A ring of 20 squares around 1/2 of a flux quantum

· · · A B ·
C D E F G ·
H ○ ○ I J ·
K ○ ○ ○ L M
N O P Q R S
T · · · · ·

A flux f = 1/2 threads the hole ○, and the lettered unit squares are field-free, with Neumann walls. Bound the lowest eigenvalue λ₁ of the continuum magnetic Laplacian.

Bounds, including those on the difference between two levels, are rounded outwards (lower ones down, upper ones up). Gaps and that difference come from the printed bounds.

For an upper bound, let ψ have constant modulus, and let its phase change only across the strips from the hole to the outside: D, E, H, K, O, P and Q of length 1; IJ and LM of length 2; AFI of length 3. They cross at right angles in I, and add like resistors, to Σ1/length = 25/3, so λ₁ ≤ π²/(20×25/3) ≤ 0.0593.

From below, split ψ into its means on the squares and a remainder, which costs at least π². That gives 1/λ₁ ≤ 1/a + 1/π², where a is the lowest level of the squares' graph Laplacian, with the phase π on NO. Less 0.0304, that matrix has these Gaussian pivots:

square | neighbours | diagonal | pivot
A | B F | 1.9696 | 1.970
B | A G | 1.9696 | 1.462
C | D H | 1.9696 | 1.970
D | C E | 1.9696 | 1.462
E | D F | 1.9696 | 1.286
F | A E G I | 3.9696 | 2.508
G | B F J | 2.9696 | 1.562
H | C K | 1.9696 | 1.149
I | F J | 1.9696 | 1.364
J | G I L | 2.9696 | 0.972
K | H N | 1.9696 | 1.037
L | J M R | 2.9696 | 1.893
M | L S | 1.9696 | 1.441
N | K O T | 2.9696 | 1.972
O | N P | 1.9696 | 1.462
P | O Q | 1.9696 | 1.286
Q | P R | 1.9696 | 1.192
R | L Q S | 2.9696 | 1.459
S | M R | 1.9696 | 0.0049
T | N | 0.9696 | 0.015

All 20 are positive, so a > 0.0304 and λ₁ ≥ 0.0303. On Crouzeix–Raviart triangles of diameter h:

h | edges | Liu's bound | linear Ritz | gap/Ritz | time
1 | 137 | 0.0327 | 0.0381 | 14% | 20 ms
1/2 | 514 | 0.0340 | 0.0363 | 6.3% | 40 ms
1/4 | 1988 | 0.03469 | 0.03556 | 2.4% | 70 ms
1/8 | 7816 | 0.03494 | 0.03529 | 0.99% | 0.3 s

Given Liu's bound on a higher level, Lehmann–Goerisch with quartic elements encloses two.

f | graph bound | given | λ₁ | λ₂ | strips' bound
1/16 | 0.000606 | λ₃ ≥ 0.226 | 0.0007131 to 0.0007132 | 0.1416 to 0.1417 | 3π²/32000 ≤ 0.000926
1/8 | 0.00241 | λ₃ ≥ 0.239 | 0.002844 to 0.002845 | 0.1306 to 0.1307 | 3π²/8000 ≤ 0.00371
1/4 | 0.00957 | λ₃ ≥ 0.274 | 0.01122 to 0.01123 | 0.1023 to 0.1024 | 3π²/2000 ≤ 0.0149
3/8 | 0.0207 | λ₃ ≥ 0.308 | 0.02431 to 0.02432 | 0.07538 to 0.07539 | 27π²/8000 ≤ 0.0334
7/16 | 0.0269 | λ₃ ≥ 0.32 | 0.03137 to 0.03138 | 0.06472 to 0.06473 | 147π²/32000 ≤ 0.0454
1/2 | 0.0303 | λ₃ ≥ 0.325 | 0.03510 to 0.03511 | 0.05977 to 0.05978 | 3π²/500 ≤ 0.0593

At f = 1/2 they avoid crossing by 0.0246 to 0.0247, and the lower quartic state has these probabilities, in percent and uncertified:

  ·   ·   · 8.4 8.8   ·
2.0 3.5 5.9 7.9 8.5   ·
0.8   ○   ○ 8.1 8.3   ·
0.1   ○   ○   ○ 7.5 7.8
0.2 0.8 2.4 4.6 6.6 7.5
0.3   ·   ·   ·   ·   ·